The Hartree–Fock weight in HAlF⁻, from energy moments

HAlF⁻ lies in the yz plane, with z pointing from Al to F and H on the +y side. It has Al–H = 1.74 Å, Al–F = 1.74 Å and ∠HAlF = 99°. Ĥ is the Coulomb Hamiltonian of 12 electrons (12 more are frozen) in 9 orbitals: 6a′² 7a′² 8a′² 2a″² 9a′² 10a′² of Hartree–Fock (RHF) in aug-cc-pVDZ, and the 3 virtual combinations closest to the STO-3G space. Its rounded integrals define a finite-basis problem, not the continuum one. Energies are in mEh, with totals counted from E(RHF) = −342.000 Eh. The Fock levels are 6a′ −1317 (94% on F), 7a′ −454 (84% on F), 8a′ −405 (96% on F), 2a″ −398 (97% on F), 9a′ −251 (57% on H), 10a′ −53, 3a″ 416 (97% on Al), 11a′ 631 (85% on Al) and 12a′ 666 (73% on Al). Percentages are uncertified weights of orbitals on atoms and, below, of vectors in excitations i → a of the RHF determinant (only the largest are listed).

ψ is the lowest of 1316 ¹A′ states (in Cs), with energy E₀. Bound w = |⟨Φ|ψ⟩|², for the RHF determinant Φ, from its Lanczos coefficients a_k (diagonal) and b_k, which encode its energy moments, and a sharp floor under the second level. Bounds are rounded outwards. Widths are taken from the printed bounds; other table entries, intermediate steps and diagnostics use unrounded values.

As exceptions, (V/D)², the share of the variance and the share of the slack come from the printed numbers.

The second ¹A′ level (77% 10a′ → 11a′), rounded down, is β = 418. A verified Cholesky factorization of Ĥ − β plus a rank-one term proves that only ψ lies below it (this step needs the whole matrix, and is not timed below). So w is Φ's whole weight below 418. These are the heaviest excitations in ψ, each with the norm V and mean energy D of its part of ĤΦ, and the first-order weight (V/D)² (all uncertified):
excitation | coupling V | energy D | (V/D)² | weight in ψ
10a′² → 3a″² | 40 | 529 | 0.0057 | 0.0045
9a′ 10a′ → 3a″² | 35 | 730 | 0.0023 | 0.0028
9a′² → 12a′² | 63 | 1287 | 0.0024 | 0.0022
10a′² → 11a′² | 38 | 950 | 0.0016 | 0.0013
9a′ 10a′ → 11a′ 12a′ | 32 | 1117 | 0.00082 | 0.00096

Their V² make up 28% of the variance, b₁² = 182.76². With a₁ = 0, Cantelli's inequality gives w ≥ 418²/(418² + 182.76²) ≈ 0.839. Next, a₂ = 1699.71, so the Ritz values are 849.855 ∓ √(849.855² + 182.76²) = −19.43 and 1719.14. As E₀ is below the first, averaging (Ĥ − 1719.14)² in Φ gives w ≤ (182.76² + 1719.14²)/1738.57² ≈ 0.989 (Gauss). For the other side, the pivots of the Lanczos matrix minus β start from d₁ = −418, with d₂ = 1699.71 − 418 + 182.76²/418 = 1361.6. Closing the chain with a* = β + b₂²/d₂ = 418 + 909.37²/1361.6 = 1025.3 makes β an eigenvalue, with the levels −35, 418 and 2342 (Gauss–Radau) and the lowest eigenvector (1, −0.1914, 0.1642). No spectrum with these moments has less weight below β (Chebyshev–Markov–Stieltjes), so w ≥ 1/(1 + 0.1914² + 0.1642²) ≈ 0.940.

Repeating this for 10 steps (25 ms to find a_k and b_k), the lowest levels also enclose E₀ (Lehmann, Ritz). The last column uses the uncertified w = 0.97692:
k | a_k | b_k | d_k | a* | E₀ ≥ | E₀ ≤ | w ≥ | w ≤ | width/(1 − w)
1 | 0 | 183 | −418 | 338 | −80.0 | 0 | 0.839 | 1 | 7.0
2 | 1700 | 909 | 1362 | 1025 | −35.0 | −19.4 | 0.940 | 0.989 | 2.1
3 | 2885 | 1410 | 1860 | 1487 | −27.6 | −23.2 | 0.964 | 0.983 | 0.82
4 | 4093 | 2367 | 2606 | 2568 | −26.0 | −24.1 | 0.9717 | 0.9802 | 0.37
5 | 5372 | 2843 | 2803 | 3301 | −25.40 | −24.57 | 0.9741 | 0.9788 | 0.20
6 | 6903 | 3298 | 3602 | 3438 | −25.16 | −24.77 | 0.9754 | 0.9779 | 0.11
7 | 7696 | 3610 | 4258 | 3479 | −25.04 | −24.85 | 0.9761 | 0.9775 | 0.061
8 | 7021 | 3382 | 3542 | 3647 | −24.987 | −24.899 | 0.97653 | 0.97722 | 0.030
9 | 7383 | 3458 | 3736 | 3620 | −24.963 | −24.920 | 0.97671 | 0.97708 | 0.016
10 | 7469 | 3351 | 3850 | 3335 | −24.951 | −24.931 | 0.97681 | 0.97700 | 0.0082

At k = 3, 68% of the slack is in the lower bound, whose spectrum puts 0.026 at 418. The true second level has 0.00032, and the heaviest excited levels have 0.0021 at 503 (76% 10a′² → 3a″²), 0.0017 at 598 (52% 9a′ → 12a′) and 0.0019 at 662 (66% 9a′ 10a′ → 3a″²), uncertified. Lowering β to 197 or 64 would leave w ≥ 0.925 or 0.730. Knowing E₀ = −24.94 would give Eckart's w ≥ 418/442.94 ≈ 0.943, and Gordon's w ≤ 1/(1 + (24.94/182.76)²) ≈ 0.982, and then [0.9706, 0.9786] at k = 2, [0.9752, 0.9776] at k = 3 and [0.97622, 0.97719] at k = 4.

Varying Al–F, with new orbitals each time:
Al–F | b₁ | a₂ | b₂ | β | w ≥ (Cantelli) | w at k = 2 | w later | heaviest excitation
1.50 Å | 193 | 2010 | 1054 | 468 | 0.854 | [0.948, 0.992] | [0.9778, 0.9819] at k = 5 | 0.35% 10a′² → 3a″²
1.74 Å | 183 | 1700 | 909 | 418 | 0.839 | [0.940, 0.989] | [0.9741, 0.9788] at k = 5 | 0.45% 10a′² → 3a″²
2.00 Å | 169 | 1412 | 751 | 341 | 0.802 | [0.926, 0.987] | [0.9722, 0.9751] at k = 6 | 0.54% 10a′² → 3a″²
2.30 Å | 157 | 1177 | 582 | 279 | 0.758 | [0.916, 0.984] | [0.9701, 0.9727] at k = 6 | 0.62% 10a′² → 3a″²
2.80 Å | 150 | 978 | 390 | 225 | 0.691 | [0.915, 0.978] | [0.9652, 0.9688] at k = 5 | 0.67% 10a′² → 3a″²